Weighted Anderson clusters for the spin-½ Heisenberg chain with pendant triangles

Each cell n ∈ ℤ has spins aₙ, bₙ and cₙ of length ½ (ħ = 1), and

H = Σₙ [aₙ·aₙ₊₁ + aₙ·bₙ + aₙ·cₙ + bₙ·cₙ].

Bound the ground-state energy per cell, e, by sharing each coupling among its copies in a finite cluster, equally and then optimally.

Gaps come from the printed, rounded bounds.

If the translates of K add up to H, then e is at least K's lowest level. All bounds are verified and rounded outwards. On the consecutive sites a₁, b₁, c₁, a₂, b₂ (written a₁…b₂), equal shares give

K = a₁·a₂ + (1/2) (a₁·b₁ + a₂·b₂) + a₁·c₁ + b₁·c₁.

The sectors of K begin at −1.604 for total spin ½ (5 multiplets), −0.809 for 3/2 (4) and 1 for 5/2 (1). So e ≥ −1.604.

The lowest multiplet has ⟨a₁·b₁⟩ = 0.15 and ⟨a₂·b₂⟩ = −0.29. To first order, moving part of a positive coupling to a copy with a higher mean raises the level. Optimizing and rounding gives

K = a₁·a₂ + a₁·b₁ + a₁·c₁ + b₁·c₁.

The sectors of K begin at −1.5 for total spin ½, −1 for 3/2 and 1 for 5/2. So e ≥ −1.5. These shares leave b₂ out altogether.

Matrix-product states of bond dimension χ give e ≤ −0.99999 (χ = 2), −1.177 (χ = 4), −1.191 (χ = 8), −1.192 (χ = 16) and −1.193 (χ = 32 to 48). For 14 of the 28 clusters tried, picked by their results, the table has the lower bound with equal shares, that level's total spin, and the bound with optimized shares. A gap is the distance to −1.193 as a fraction of |e| ≈ 1.193.

cluster | spins | states | equal shares | total spin | gap | optimized | gap | time
a₁…a₂ | 4 | 16 | −1.5 | 0 | 26% | −1.5 | 26% | 0.01 s
c₁…a₃ | 5 | 32 | −1.5 | ½ | 26% | −1.5 | 26% | 0.01 s
a₁…c₂ | 6 | 64 | −1.5 | 0 | 26% | −1.5 | 26% | 0.02 s
a₁…a₃ | 7 | 128 | −1.25 | ½ | 4.8% | −1.25 | 4.8% | 0.02 s
a₁…b₃ | 8 | 256 | −1.46601 | 0 | 23% | −1.25 | 4.8% | 0.07 s
c₁…a₄ | 8 | 256 | −1.25 | degenerate | 4.8% | −1.25 | 4.8% | 0.02 s
a₁…c₃ | 9 | 512 | −1.25 | ½ | 4.8% | −1.25 | 4.8% | 0.02 s
c₁…c₄ | 10 | 1024 | −1.25001 | degenerate | 4.8% | −1.25001 | 4.8% | 0.02 s
a₁…b₄ | 11 | 2048 | −1.363 | ½ | 14% | −1.25001 | 4.8% | 0.5 s
b₁…c₄ | 11 | 2048 | −1.273 | degenerate | 6.7% | −1.25001 | 4.8% | 0.05 s
c₁…a₅ | 11 | 2048 | −1.289 | ½ | 8.0% | −1.25001 | 4.8% | 0.08 s
a₁…c₄ | 12 | 4096 | −1.289 | 0 | 8.0% | −1.25001 | 4.8% | 0.09 s
a₁…a₅ | 13 | 8192 | −1.232 | ½ | 3.3% | −1.218 | 2.1% | 0.2 s
c₁…a₆ | 14 | 16384 | −1.232 | degenerate | 3.3% | −1.218 | 2.1% | 0.7 s

So −1.218 ≤ e ≤ −1.193. The lower bound comes from the row a₁…a₅, whose shares are listed below. On a₁…b₃ optimizing gains 0.21601. With the rest kept equal, reweighting aₙ·aₙ₊₁ alone recovers 10% of the unrounded gain; aₙ·bₙ alone, over 99.9%; aₙ·cₙ alone, 0.3%; bₙ·cₙ alone, 0.3% (separate gains need not add up).

On a₁…a₅, the rounded shares below, listed from left to right, prove e ≥ −1.218. At the optimum, some state of the lowest level gives all copies of a term one mean. The means are uncertified.

term | copies' means at equal shares | new shares | common mean at the optimum | trial state
aₙ·aₙ₊₁ | −0.58, −0.38, −0.38, −0.58 | 0.17, 0.33, 0.33, 0.17 | −0.467 | −0.443
aₙ·bₙ | 0.00, 0.00, 0.00, 0.00 | 0.2, 0.23, 0.36, 0.21 | 0.000 | 0.000
aₙ·cₙ | 0.00, 0.00, 0.00, 0.00 | 0.2, 0.23, 0.36, 0.21 | 0.000 | 0.000
bₙ·cₙ | −0.75, −0.75, −0.75, −0.75 | 0.25, 0.25, 0.25, 0.25 | −0.750 | −0.750

Periodic rings have the uncertified energies per cell −1.0000 for 3 cells (above [−1.218, −1.193]), −1.2500 for 4 (below) and −1.1236 for 5 (above).

With coupling J on bₙ·cₙ, the cluster a₁…b₂ has these rounded best shares. The upper bounds use χ ≤ 16.

J | equal-share bound | shares of aₙ·bₙ | e ≥ | e ≤
0.25 | −1.305 | 1, 0 | −1.1875 | −1.071
0.5 | −1.315 | 1, 0 | −1.125 | −1.009
1.5 | −1.963 | 1, 0 | −1.875 | −1.567
2 | −2.331 | 1, 0 | −2.25 | −1.942